Stability against breakup of a trion on a neutral donor with hole mass 2 and electron mass 1 in a plane

Five point charges move in a continuous plane, with H = Σ pᵢ²/2mᵢ + Σᵢ<ⱼ qᵢqⱼ/rᵢⱼ and ħ = 1. Particles 1 to 5 have charges +1, +1, −1, −1, −1 and masses ∞, 2, 1, 1, 1. E is the bottom of the spectrum. No exclusion principle is imposed, as if identical particles were bosons or all had different internal states. Labels such as 13 name groups of particles. Is there a bound state, and by how much?

All bounds are rounded outwards (lower ones down, upper ones up). Percentages come from the printed numbers and, except the first trial function's, are rounded down.

By the HVZ theorem the continuum starts at the lowest breakup into two fragments. A trial energy proves binding only against lower bounds on those. A fragment with no attraction counts as 0, and a pair with attraction −g/r and ν = 1/mᵢ + 1/mⱼ has −2g²/ν. Triples are bounded below by a verified local energy (Barta) or by their pairs, and quadruples by a splitting into triples. Upper bounds come from Gaussians or from their own breakups. Rounded outwards:
13, 14, 15: g = 1, ν = 1, energy −2
23, 24, 25: g = 1, ν = 1.5, energy [−1.3334, −1.3333]
123, 124, 125: [−2.0811, −2.0655], at least 3.2% below its pair 13
134, 135, 145: [−2.2576, −2.2402], at least 12% below its pair 13
234, 235, 245: [−1.4961, −1.4861], at least 11% below its pair 23
1234, 1235, 1245: [−4.7613, −3.7731]
1345: [−3.0067, −2.2402]
2345: [−2.0048, −1.4861]

The breakups, up to symmetry, are:
fragments | their charges | energy
1234 + 5 | 0, −1 | [−4.7613, −3.7731]
134 + 25 | −1, 0 | [−3.5910, −3.5735]
234 + 15 | −1, 0 | [−3.4961, −3.4861]
1345 + 2 | −2, +1 | [−3.0067, −2.2402]
123 + 45 | +1, −2 | [−2.0811, −2.0655]
2345 + 1 | −2, +1 | [−2.0048, −1.4861]
345 + 12 | −3, +2 | 0
The lowest is 1234 + 5.

A first trial function is exp(−Σ aᵢⱼrᵢⱼ²), with a₁₃ = a₁₄ = a₁₅ = 0.38, a₂₃ = a₂₄ = a₂₅ = 0.22 and the rest zero. Its kinetic energy is Σaν ≈ (3 × 0.38 × 1 + 3 × 0.22 × 1.5) ≈ 2.13. Each ⟨1/r⟩ is √(2π/Ω), where Ω is the pair's resistance in a network of conductances aᵢⱼ: Ω₁₂ = 2.392, Ω₁₃ = Ω₁₄ = Ω₁₅ = 1.988, Ω₂₃ = Ω₂₄ = Ω₂₅ = 2.626, Ω₃₄ = Ω₃₅ = Ω₄₅ = 3.333. The potential energy is 1.621 − 3 × 1.778 − 3 × 1.547 + 3 × 1.373 ≈ −4.24. The total, about −2.11, is 56% short of −4.7613.

Sums of such Gaussians, symmetrized and with every aᵢⱼ locally optimized as a random search adds terms, under a growing cap on their widths, give in ball arithmetic the upper bounds U. Margins are relative, and rounded down.
Gaussians | U | margin below −4.7613 | below −3.7731 (no proof) | seconds
1 | −3.09 | −35.2% | −18.2% | 0.03
4 | −3.82 | −19.8% | 1.24% | 0.2
12 | −4.15 | −12.9% | 9.98% | 0.9
35 | −4.2120 | −11.6% | 11.6% | 2.2
100 | −4.2248 | −11.3% | 11.9% | 6.7
300 | −4.2266 | −11.3% | 12.0% | 43

The best U is 0.45 below the fragments' own upper bound, but two upper bounds prove nothing. Binding stays unproved until 1234 + 5 can be shown to lie above −4.2266. A separate splitting of H into triples gives E ≥ −6.657, so the binding energy is at most 2.89.

In the last trial state (⟨1/r⟩ is rounded so as to raise the energy, and ⟨r⟩ is uncertified):
pairs | qᵢqⱼ | ⟨1/r⟩ | ⟨r⟩ | ⟨r⟩ of the pair alone
12 | +1 | 1.6527 | 0.848 | –
13, 14, 15 | −1 | 2.6086 | 0.841 | 0.500
23, 24, 25 | −1 | 2.0332 | 0.976 | 0.750
34, 35, 45 | +1 | 1.2732 | 1.27 | –